A Delsarte–Yudin test of the axes through a Reed–Solomon code of length 3 and dimension 2 over GF(7) as a ground state of (1 − r²)⁴ on ℝP¹⁷

N = 49 undirected axes in ℝ¹⁸ act as classical particles. Two at an angle θ have the distance r = sin θ. The energy E sums (1 − r²)⁴ over all 1176 pairs, and E₀ is its minimum. The candidate is the axes through the values of all polynomials of degree below 2 over GF(7) at 3 fixed points, with each symbol replaced by a vertex of a regular simplex in ℝ⁶ centred at 0 and the whole vector normalized.

Bounds are rounded outwards (lower ones down, upper ones up). Unlike other decimals, differences from a bound (also as percentages) use its printed value.

Words that differ in w places have the inner product 1 − (7/18)w. Any 2 symbols determine a word, so inclusion–exclusion counts its partners as 18 at w = 2, 30 at w = 3. For axes these inner products are squared.

With t = cos²θ, a pair has f(t) = t⁴. The zonal polynomials of ℝP¹⁷ are P₁ = (18t − 1)/17, P₂ = (440t² − 120t + 3)/323, P₃ = (4576t³ − 2640t² + 330t − 5)/2261, … Decimals are calculated from unrounded values, and then rounded.
t | partners n | f | P₁ | P₂ | P₃
1/36 | 30 | 1/1679616 | −1/34 | 1/52326 | 232/235467
4/81 | 18 | 256/43046721 | −1/153 | −0.0057366 | 0.0023924
So E/N = ½ Σ n f = 6.2454×10⁻⁵. The candidate's structure factors S_k = 1 + Σ n P_k are S₁ = 0, S₂ = 211288/235467, S₃ = 1.0726, so it's a 1-design. Any configuration's S_k are sums of squares, and for h = Σ c_k P_k,
2E/N = 49c₀ − h(1) + Σ n (f − h) + Σ_(k≥1) c_k S_k.
A bound needs h ≤ f and c₁, c₂, … ≥ 0.

Interpolating f at its own 1/36, 1/36, 4/81, 4/81 gives Newton coefficients 1/1679616, 1/11664, 787/104976, 25/162, and h = 0.00022968 + 0.010381 P₁ + 0.058973 P₂ + (56525/741312) P₃. It proves E₀/N ≥ −0.06729, and misses the candidate by (c₂S₂ + c₃S₃)/2 ≈ 0.0674.

With S₁ = 0 the 48 partners have the mean t = 31/864, so Jensen's inequality suggests a tangent nearby. At t = 1/28, f = 1/614656 and f′ = 1/5488, so the tangent is h = 29/5531904 + (17/98784) P₁. The slack f − h = (1/784)(t − 1/28)²(3 + 56t + 784t²) is nonnegative on [0, 1). Hence E₀/N ≥ (49c₀ − h(1))/2 = (49 × 29/5531904 − 109/614656)/2, and
0.0000397 ≤ E₀/N ≤ 0.0000625.

These bounds differ by 2.28×10⁻⁵, which is 36% of the upper bound. Of the slack, 27.4% comes from t = 1/36 and 72.6% from t = 4/81. The candidate is not a ground state: numerical descent reaches a verified E/N ≤ 0.0000597, which is below the candidate's E/N by 2.75×10⁻⁶, or 12% of the gap. So 0.0000397 ≤ E₀/N ≤ 0.0000597.